The Cr–N midpoint density in quartet CrN from energy bounds alone

CrN has a bond of 1.55 Å, with z pointing from Cr to N. Ĥ is the Coulomb Hamiltonian of 9 electrons (22 more are frozen) in 9 orbitals: 8σ² 3π⁴ 1δ² 9σ¹ of Hartree–Fock (ROHF) in def2-TZVP, and the 3 virtual combinations closest to the MINAO space. Its rounded integrals define a finite-basis problem, not the continuum one. Energies are in mEh, with totals counted from E(ROHF) = −1097.562 Eh. The spin-averaged Fock levels are 8σ −445 (51% on Cr), 3π −403 (73% on N), 1δ −141 (100% on Cr), 9σ −123 (91% on Cr), 4π 202 (73% on Cr) and 10σ 226 (55% on N). Percentages are uncertified weights of orbitals on atoms and, below, of vectors in excitations i → a of the ROHF determinant (only the largest are listed).

ψ is the lowest of 1472 ⁴A₂ states (in C₂v), and A is the Cr–N midpoint density, the density of all electrons halfway between those nuclei (in a₀⁻³). Operators are projected on these states. Enclose ⟨A⟩ in ψ from the concavity of the lowest energy of Ĥ + λA, using a sharp floor under the second level and these trial states, found anew at each λ in fixed orbitals: configuration interaction truncated by excitation rank. Bounds are rounded outwards. Widths are taken from the printed bounds; other table entries, intermediate steps and diagnostics use unrounded values.

As exceptions, the worked example's bounds on ⟨A⟩, its δ and each λ* come from the printed numbers. The Ritz bound U is rounded up, and Temple's L down.

Shell by shell, ROHF gives 0.18925 (frozen electrons) + 2×0.08359 (8σ) + 0.00072 (9σ) ≈ 0.3572. A's spectrum lies between A₋ = 0.189 and A₊ = 0.359. With ψ as a trial state, the lowest ⁴A₂ level of Ĥ + λ(A − 0.357) obeys E₀(λ) ≤ E₀(0) + λ(⟨A⟩ − 0.357). So ⟨A⟩ is enclosed by a Ritz bound U ≥ E₀(0) and Temple's L = E − σ²/(β − E) ≤ E₀(±λ), where E and σ are a trial state's mean energy and spread. β is the second level (at λ = 0, 56% 3π → 4π) rounded down, and is proved by an untimed Cholesky factorization after lifting the lowest state. λ is in mEh per a₀⁻³.

CISDTQ5 (1429 functions) has U = −208.963. At λ = 200, L = −212.5747 − 6.9312²/(−59 + 212.5747) ≈ −212.888, so ⟨A⟩ ≥ 0.357 + (−212.888 + 208.963)/200 ≈ 0.3373. At λ = −200, L = −205.5864 − 5.7234²/(−44 + 205.5864) ≈ −205.790, so ⟨A⟩ ≤ 0.357 + (−208.963 + 205.790)/200 ≈ 0.3412.
λ | E | σ | β | L | ⟨A⟩
−1000 | −194.046 | 4.24 | −25 | −194.152 | ≤ 0.3422
−500 | −200.916 | 5.04 | −36 | −201.071 | ≤ 0.3413
−200 | −205.586 | 5.72 | −44 | −205.790 | ≤ 0.3412
−100 | −207.247 | 5.99 | −47 | −207.471 | ≤ 0.3421
0 | −208.963 | 6.28 | −51 | −209.213 | –
100 | −210.738 | 6.59 | −55 | −211.018 | ≥ 0.3364
200 | −212.575 | 6.93 | −59 | −212.888 | ≥ 0.3373
500 | −218.484 | 8.12 | −76 | −218.947 | ≥ 0.3370
1000 | −229.893 | 10.8 | −113 | −230.895 | ≥ 0.3350

Summed over excited states, the uncertified curvature −E₀″(0) is χ = 2×0.00585²/159 (56% 3π → 4π) + 2×0.0101²/192 (39% 8σ → 9σ) + 2×0.00694²/285 (40% 3π 1δ → 9σ 4π) + 2×0.0110²/288 (35% 8σ → 10σ) + … ≈ 5.88×10⁻⁶. If the uncertainty δ = U − L(0) = 0.250 and χ stayed constant, ±λ would give a width of 2δ/λ + χλ, which is least, 0.0034, at λ* = √(0.500/(5.88×10⁻⁶)) ≈ 290. Of the actual 0.0039, rounding aside, about 64% comes from the errors of L, 31% from curvature and the rest from the error of U.

For each trial space, trying round λ in a range set by λ*, the excitation gap and A's spread, and with the width in units of 0.0177, the distance from ROHF's 0.3572 to the uncertified true 0.3395:
trial | dimension | ms each | δ | λ* | best λ tried | lower | upper | width
ROHF | 1 | <0.1 | no bound, as E > β | – | – | – | – | –
CIS | 17 | 0.2 | no bound, as E > β | – | – | – | – | –
CISD | 154 | 0.9 | 540 | 14000 | 1000, −10000 | A₋ | A₊ | 9.6
CISDT | 610 | 15 | 250 | 9200 | 1000, −10000 | A₋ | A₊ | 9.6
CISDTQ | 1165 | 140 | 91 | 5600 | 1000, −10000 | 0.18 | 0.36 | 10
CISDTQ5 | 1429 | 250 | 0.25 | 290 | ±200 | 0.3373 | 0.3412 | 0.22

The ROHF value, 0.35715, is first excluded by CISDTQ5, and that proves that correlation in this space lowers ⟨A⟩ by 0.0159 to 0.0199 a₀⁻³. Of the uncertified shift, −0.0177, changes of occupation (chiefly 8σ −0.162, 3π −0.303, 9σ +0.008, 4π +0.306 and 10σ +0.153) supply −0.0134. The other −0.0043 is off-diagonal, A_pq times the density matrix, with its largest terms from 8σ–10σ (2×0.00568×(−0.248) ≈ −0.0028) and 8σ–9σ (2×0.00777×(−0.0853) ≈ −0.0013).

Varying Cr–N, with new orbitals but λ kept near its best value above, CISDTQ5 gives:
Cr–N | ROHF value | β − U | δ | λ | lower | upper
1.40 Å | 0.534 | 218 | 0.083 | ±100 | 0.5165 | 0.5191
1.55 Å | 0.357 | 158 | 0.25 | ±200 | 0.3373 | 0.3412
1.70 Å | 0.233 | 115 | 0.38 | ±500 | 0.2197 | 0.2234
1.90 Å | 0.126 | 83 | 1.2 | ±1000 | 0.1220 | 0.1271

So ⟨A⟩ falls at each step from 1.40 Å to 1.90 Å.